Handy–Bessis bounds for the well cosh 4x − 0.5 cosh 3x + 4 cosh 2x

A particle on the whole line has H = ½p² + V, with V = cosh 4x − 0.5 cosh 3x + 4 cosh 2x and ħ = m = 1. Bound the lowest level, E₀.

Bounds, including derived ones, are rounded outwards (lower ones down, upper ones up). Widths and widening factors come from the printed numbers, and keep two significant digits.

In z = eˣ the potential is 0.5z⁴ − 0.25z³ + 2z² + 2z⁻² − 0.25z⁻³ + 0.5z⁻⁴, and a prime is d/dx = z d/dz. The lowest state has no node, so μₜ = ∫zᵗψ dx are the moments of a positive measure. For a test function h, (H − E)h = R with
  R = −0.5h″ + (0.5z⁴ − 0.25z³ + 2z² + 2z⁻² − 0.25z⁻³ + 0.5z⁻⁴ − E)h.
At E = E₀, ∫Rψ dx = 0. Taking h = zᵗ for any integer t gives
  0.5μₜ₊₄ − 0.25μₜ₊₃ + 2μₜ₊₂ − [0.5t² + E]μₜ + 2μₜ₋₂ − 0.25μₜ₋₃ + 0.5μₜ₋₄ = 0
With μ₀ = 1 and μ₋ₜ = μₜ, in terms of E, μ₁, μ₂ and μ₃,
  μ₄ = E − 4μ₂ + 0.5μ₃
  μ₅ = 0.5E − 3μ₁ + 2Eμ₁ − 1.5μ₂ − 4.75μ₃
  μ₆ = −4 − 3.75E − μ₁ + Eμ₁ + 18.25μ₂ + 2Eμ₂ − 4.375μ₃
  μ₇ = (−24 − 62E + 104μ₁ − 120Eμ₁ + 242μ₂ + 16Eμ₂ + 413μ₃ + 32Eμ₃)/16
  μ₈ = (456 + 930E + 64E² + 248μ₁ − 248Eμ₁ − 4270μ₂ − 496Eμ₂ + 1229μ₃ + 64Eμ₃)/32

Their Hankel matrix must be positive, also when weighted by z. Where that fails, some h has R > 0, which the integral above forbids at E₀. At E = 6,
  h = z² − 6z + 11.26 − 6z⁻¹ + z⁻²
  h″ = 4z² − 6z − 6z⁻¹ + 4z⁻²
  R = 0.5z⁶ − 3.25z⁵ + 9.13z⁴ − 17.815z³ + 16.52z² + 26.75z − 63.56 + 26.75z⁻¹ + 16.52z⁻² − 17.815z⁻³ + 9.13z⁻⁴ − 3.25z⁻⁵ + 0.5z⁻⁶
R is positive for z > 0, with minimum 0.11 at z ≈ 1.00. As h > 0 too, the local energy E + R/h exceeds E, and E₀ > 6 (Barta).
At E = 7.24,
  h = z⁴ − 12z³ + 58.6z² − 147.7z + 202.12 − 147.7z⁻¹ + 58.6z⁻² − 12z⁻³ + z⁻⁴
  h″ = 16z⁴ − 108z³ + 234.4z² − 147.7z − 147.7z⁻¹ + 234.4z⁻² − 108z⁻³ + 16z⁻⁴
  R = 0.5z⁸ − 6.25z⁷ + 34.3z⁶ − 112.5z⁵ + 239.945z⁴ − 278.9z³ − 68.999z² + 802.898z − 1221.9488 + 802.898z⁻¹ − 68.999z⁻² − 278.9z⁻³ + 239.945z⁻⁴ − 112.5z⁻⁵ + 34.3z⁻⁶ − 6.25z⁻⁷ + 0.5z⁻⁸
R is positive for z > 0, with minimum 0.039 at z ≈ 1.00. Also h > 0, so E₀ > 7.24.
At E = 8.3,
  h = z³ − 8.5z² + 27.4z − 40.54 + 27.4z⁻¹ − 8.5z⁻² + z⁻³
  h″ = 9z³ − 34z² + 27.4z + 27.4z⁻¹ − 34z⁻² + 9z⁻³
  R = 0.5z⁷ − 4.5z⁶ + 17.825z⁵ − 44.12z⁴ + 65.835z³ − 4.63z² − 181.695z + 301.982 − 181.695z⁻¹ − 4.63z⁻² + 65.835z⁻³ − 44.12z⁻⁴ + 17.825z⁻⁵ − 4.5z⁻⁶ + 0.5z⁻⁷
R is positive for z > 0, with minimum 0.070 at z ≈ 0.695 and 1.44. Here h changes sign at z ≈ 0.479 and 2.09. Kept only where h < 0, so that hR < 0, the test function is a trial state of energy below E, so E₀ < 8.3.
At E = 7.47,
  h = z⁵ − 15z⁴ + 96.4z³ − 343.1z² + 730.83z − 943.99 + 730.83z⁻¹ − 343.1z⁻² + 96.4z⁻³ − 15z⁻⁴ + z⁻⁵
  h″ = 25z⁵ − 240z⁴ + 867.6z³ − 1372.4z² + 730.83z + 730.83z⁻¹ − 1372.4z⁻² + 867.6z⁻³ − 240z⁻⁴ + 25z⁻⁵
  R = 0.5z⁹ − 7.75z⁸ + 53.95z⁷ − 225.65z⁶ + 624.02z⁵ − 1108.8525z⁴ + 911.1645z³ + 976.6695z² − 4032.0301z + 5616.0053 − 4032.0301z⁻¹ + 976.6695z⁻² + 911.1645z⁻³ − 1108.8525z⁻⁴ + 624.02z⁻⁵ − 225.65z⁻⁶ + 53.95z⁻⁷ − 7.75z⁻⁸ + 0.5z⁻⁹
R is positive for z > 0, with minimum 0.0095 at z ≈ 0.777 and 1.29. Here h changes sign at z ≈ 0.382 and 2.62, so E₀ < 7.47.
The table has the best bounds found as more moments are used, each with an exactly checked h. Diagonalization guides the search for E. The interval's width is relative to the first excitation energy, E₁ − E₀ ≈ 6.38.

moments | matrix size | E₀ | width | seconds
z⁻⁴ to z⁴ | 5 | ≥ 4.4 | — | 0.03
z⁻⁵ to z⁵ | 6 | ≥ 4.4 | — | 0.04
z⁻⁶ to z⁶ | 7 | ≥ 6.4 | — | 0.05
z⁻⁷ to z⁷ | 8 | [6.4, 8.1] | 0.27 | 0.06
z⁻⁸ to z⁸ | 9 | [7.29, 8.1] | 0.13 | 0.07
z⁻¹⁰ to z¹⁰ | 11 | [7.416, 7.459] | 0.0067 | 0.1
z⁻¹² to z¹² | 13 | [7.42333, 7.4249] | 2.5×10⁻⁴ | 0.1
z⁻¹⁴ to z¹⁴ | 15 | [7.423531, 7.423593] | 9.7×10⁻⁶ | 0.1
z⁻¹⁶ to z¹⁶ | 17 | [7.4235445, 7.4235505] | 9.4×10⁻⁷ | 0.3

With moments from z⁻¹⁰ to z¹⁰: leaving out the matrix weighted by z widens the interval to [6.8, 11.3], by a factor of 100.

Let E* be the lowest level for V = cosh 4x − 0.5 cosh 3x + 2 cosh 2x. With test functions h,
  R = −0.5h″ + (0.5z⁴ − 0.25z³ + z² + z⁻² − 0.25z⁻³ + 0.5z⁻⁴ − E)h
  0.5μₜ₊₄ − 0.25μₜ₊₃ + μₜ₊₂ − [0.5t² + E]μₜ + μₜ₋₂ − 0.25μₜ₋₃ + 0.5μₜ₋₄ = 0
  μ₄ = E − 2μ₂ + 0.5μ₃
  μ₅ = 0.5E − μ₁ + 2Eμ₁ − 0.5μ₂ − 2.75μ₃
  μ₆ = −2 − 1.75E + Eμ₁ + 6.75μ₂ + 2Eμ₂ − 2.375μ₃
At E = 4.96,
  h = z⁴ − 12z³ + 59z² − 150.2z + 206.912 − 150.2z⁻¹ + 59z⁻² − 12z⁻³ + z⁻⁴
  h″ = 16z⁴ − 108z³ + 236z² − 150.2z − 150.2z⁻¹ + 236z⁻² − 108z⁻³ + 16z⁻⁴
  R = 0.5z⁸ − 6.25z⁷ + 33.5z⁶ − 101.85z⁵ + 187.046z⁴ − 163.508z³ − 135.678z² + 636.892z − 901.28352 + 636.892z⁻¹ − 135.678z⁻² − 163.508z⁻³ + 187.046z⁻⁴ − 101.85z⁻⁵ + 33.5z⁻⁶ − 6.25z⁻⁷ + 0.5z⁻⁸
R is positive for z > 0, with minimum 0.0097 at z ≈ 0.611 and 1.64. Also h > 0, so E* > 4.96.
At E = 5.085,
  h = z⁵ − 16z⁴ + 109.5z³ − 412.6z² + 918.38z − 1209.268 + 918.38z⁻¹ − 412.6z⁻² + 109.5z⁻³ − 16z⁻⁴ + z⁻⁵
  h″ = 25z⁵ − 256z⁴ + 985.5z³ − 1650.4z² + 918.38z + 918.38z⁻¹ − 1650.4z⁻² + 985.5z⁻³ − 256z⁻⁴ + 25z⁻⁵
  R = 0.5z⁹ − 8.25z⁸ + 59.75z⁷ − 249.675z⁶ + 654.255z⁵ − 1037.469z⁴ + 631.3295z³ + 1261.858z² − 3938.8723z + 5253.17778 − 3938.8723z⁻¹ + 1261.858z⁻² + 631.3295z⁻³ − 1037.469z⁻⁴ + 654.255z⁻⁵ − 249.675z⁻⁶ + 59.75z⁻⁷ − 8.25z⁻⁸ + 0.5z⁻⁹
R is positive for z > 0, with minimum 0.0098 at z ≈ 0.767 and 1.30. Here h changes sign at z ≈ 0.347 and 2.88, so E* < 5.085.
Moments from z⁻¹⁶ to z¹⁶ put E* in [5.0670091, 5.0670141], and E* − E₀ in [−2.3565414, −2.3565304].